The saturation field of a spin-(1, ½, ½, 1) Heisenberg strip with four sites, two triangles and two pentagons per cell

Each cell n ∈ ℤ has spins aₙ, bₙ, cₙ and dₙ of lengths 1, ½, ½ and 1 (ħ = 1), and

H = H₀ − h Sᶻ_total, with H₀ = Σₙ [aₙ·bₙ + aₙ·cₙ + aₙ·dₙ + bₙ·cₙ + bₙ·aₙ₊₁ + cₙ·dₙ + dₙ·bₙ₊₁].

Bracket h_sat, the least h at which the polarized state is a ground state.

Upper bounds are rounded up.

The polarized state has ⟨H₀⟩ = 5 × 1/2 + 1 + 1/4 = 3.75 per cell. A magnon (one spin lowered by a step) of momentum k costs an eigenvalue of h + T, where the Hermitian matrix T has

T_aa = −2.5, T_bb = −3.5, T_cc = −2.5, T_dd = −2, T_ab = 0.5√2 (1 + e^(−ik)), T_ac = 0.5√2, T_ad = 1, T_bc = 0.5, T_bd = 0.5√2 e^(−ik), T_cd = 0.5√2.

With u = cos k, det(h + T) = h⁴ − 10.5h³ − uh² + 37h² + 2u²h + 6.5uh − 49h − 6u² − 10.75u + 16.75. This is h(h − 3)²(h − 4.5) at k = 0 and h⁴ − 10.5h³ + 38h² − 53.5h + 21.5 at k = π. Over all k, the largest root in h occurs at k ≈ 0.397π. Below it a magnon lowers the energy, so h_sat ≥ h₁ ≈ 4.62344.

For each spin let ν = s − Sᶻ and β = S⁺/√(2s). Then, summing the quadratic form over sites, H = const + β†(h + T)β + V, with

V = Σₙ [ν(aₙ)ν(bₙ) + ν(aₙ)ν(cₙ) + ν(aₙ)ν(dₙ) + ν(bₙ)ν(cₙ) + ν(bₙ)ν(aₙ₊₁) + ν(cₙ)ν(dₙ) + ν(dₙ)ν(bₙ₊₁) + (h − 2.5) ν(aₙ)(ν(aₙ) − 1)/2 + (h − 2) ν(dₙ)(ν(dₙ) − 1)/2].

Every part is nonnegative at h₁, so h_sat = h₁ exactly.

For comparison, H is the sum of the translates of

K = (1/2) (a₁·b₁ + a₂·b₂) + a₁·c₁ + a₁·d₁ + b₁·c₁ + b₁·a₂ + c₁·d₁ + d₁·b₂ − h[(1/2) (aᶻ₁ + aᶻ₂ + bᶻ₁ + bᶻ₂) + cᶻ₁ + dᶻ₁],

whose polarized state lies below all its states with 1, 2, 3 and 4 magnons beyond h ≈ 5.1014, 4.519, 4.011 and 3.568 respectively (no larger number needs more than the highest of these), so h_sat ≤ 5.102. Adding to K the best terms that cancel between translates gives 4.62345.

With coupling g on dₙ·bₙ₊₁, the cluster a₁…d₂ confirms each h₁ as h_sat to 0.00001:

g | h₁ | reached at
−1 | 4 | k = 0
0.25 | (51 + √249)/16 ≈ 4.1737 | k = 0
0.5 | 4.2507 | k ≈ 0.124π
1.5 | 5.1602 | k ≈ 0.456π
2 | 5.7716 | k ≈ 0.482π
3 | 7.1040 | k ≈ 0.506π